Partition function of an Ising spin glass on a bipyramid over a 10-gon

Spins σ = ±1 on sites a to l have H = −ΣJσσ′ over 30 bonds.
J = 1: ab, ad, ae, ai, ak, dl, ef, hl, il, jl
J = −1: ac, af, ag, ah, bc, bk, cd, de, el, fg, gh, gl, ij, jk, kl
J = 3: aj, hi
J = −3: bl, cl, fl
Bound ln Z at kT = 3.

Bounds are rounded outwards (lower ones down, upper ones up), and the gaps between them come from the printed numbers.

As a trial state, keep only the tree ac, aj, bl, cd, cl, el, fl, gh, hi, il, jk. Correlations multiply along it, with t₁ = tanh(1/3) = 0.3215 and t₃ = tanh(1) = 0.7616, so the other bonds' J⟨σσ⟩ are: ab via cl, −t₁t₃²; ad via c, t₁²; ae via cl, −t₁²t₃; af via cl, t₁t₃²; ag via clih, t₁³t₃²; ah via cli, −t₁²t₃²; ai via cl, t₁²t₃; ak via j, −t₁t₃; bc via l, −t₃²; bk via lcaj, −t₁²t₃³; de via cl, t₁²t₃; dl via c, t₁t₃; ef via l, t₁t₃; fg via lih, −t₁²t₃²; gl via hi, t₁²t₃; hl via i, t₁t₃; ij via lca, −t₁²t₃²; jl via ac, t₁t₃²; kl via jac, t₁²t₃². Gibbs–Bogoliubov adds (t₁² + 2t₁t₃ − t₃² + 2t₁²t₃ + t₁t₃² − 2t₁²t₃² + t₁³t₃² − t₁²t₃³)/T to 12 ln 2 + 6 ln cosh(1/3) + 5 ln cosh(1), so ln Z ≥ 10.884. Retuning the tree's correlations gives 11.174, with cd moving most, to −0.76.

If a random tree contains each bond with probability ρ, then H is the mean of tree models with couplings J/ρ, and convexity bounds ln Z from above. With the three trees
ac, ah, bk, bl, de, ef, fl, gl, hl, ij, jk
ab, ag, aj, ak, bl, cl, dl, el, fg, hi, il
ad, ae, af, ai, bc, cd, fl, gh, hi, jl, kl
equally likely, ln Z ≤ 12 ln 2 + (25/3) ln cosh(1) + (2/3) ln cosh(3) + 2 ln cosh(3/2) ≤ 15.184. Weighting all spanning trees by Π|J| makes ρ = |J| times the effective resistance: it runs from about 0.25 on jl to about 0.68 on hi. The unrounded values give 15.098.

Any n sites can hold Σρ ≤ n − 1, and within that limit the best ρ evens out |J|/ρ. Taking the densest part each time, and then contracting it, gives the bonds among a, b, c, f, g, h, i, j, k, l, with Σ|J| = 33 for nine tree bonds; then the rest, with Σ|J| = 7 for two tree bonds. So ln Z ≤ 12 ln 2 + 9 ln cosh(11/9) + 2 ln cosh(7/6) ≤ 14.961, whatever the signs.

Splitting Z by the relative signs of some spins merges them into one, which feels the sum of their fields. Each line bounds one branch's ln Z with its own best ρ, after any constant ΣJσσ′/T among the merged spins.
a = l: field −2b − 4c + 2d − 4f − 2g + 2i + 4j; 11 ln 2 + 3 ln cosh(4/3) + 3 ln cosh(10/9) + 2 ln cosh(1) + 2 ln cosh(2/3) ≤ 12.5918
a = −l: field 4b + 2c + 2e + 2f − 2h + 2j + 2k; 11 ln 2 + ln cosh(4/3) + 5 ln cosh(1) + 2 ln cosh(5/6) + 2 ln cosh(2/3) ≤ 11.5423
a = l = b: field −5c + 2d − 4f − 2g + 2i + 4j − k; −2/3 + 10 ln 2 + ln cosh(5/3) + 2 ln cosh(4/3) + 3 ln cosh(10/9) + ln cosh(1) + 2 ln cosh(2/3) ≤ 11.0995
a = l = −b: field −3c + 2d − 4f − 2g + 2i + 4j + k; 2/3 + 10 ln 2 + 2 ln cosh(4/3) + 3 ln cosh(10/9) + 2 ln cosh(1) + 2 ln cosh(2/3) ≤ 11.8580
a = −l = b: field c + 2e + 2f − 2h + 2j + k; 4/3 + 10 ln 2 + ln cosh(1) + 4 ln cosh(5/6) + 2 ln cosh(2/3) + 2 ln cosh(1/2) ≤ 10.6066
a = −l = −b: field 3c + 2e + 2f − 2h + 2j + 3k; −4/3 + 10 ln 2 + 5 ln cosh(1) + 2 ln cosh(5/6) + 2 ln cosh(2/3) ≤ 8.8084
The table sums Z over these branches and those of further splits, giving each its own retuned tree for the lower bound. The spins are picked greedily for the upper bound, in an untimed search. Gaps are relative to ln Z − 12 ln 2, which by enumeration is 3.184.
spins merged | ln Z ≥ | ln Z ≤ | gap | time
al | 11.334 | 12.892 | 49% | 0.1 s
alb | 11.374 | 12.447 | 34% | 0.2 s
albj | 11.408 | 11.960 | 17% | 0.3 s
albjg | 11.445 | 11.658 | 6.7% | 0.7 s
albjgh | 11.461 | 11.577 | 3.6% | 0.9 s
albjghe | 11.487 | 11.536 | 1.5% | 1 s
albjghec | 11.501 | 11.502 | 0.031% | 0.2 s

Of 20 rings of 3 bonds, 12 are frustrated; of 65 rings of 4 bonds, 32 are frustrated. Enumeration gives the levels −24 (×6), −20 (×36), −16 (×124), −12 (×286), … and ln Z = 11.502. Bethe's choice ρ = 1 gives 11.851, which the bounds already show to be too high. At other temperatures, without branching, ln Z is bounded as follows.
T | tree ≥ | exact | reweighted ≤
12 | 8.49 | 8.55 | 8.82
6 | 9.03 | 9.21 | 10.23
3/2 | 17.95 | 18.22 | 27.45
3/4 | 33.50 | 33.82 | 54.03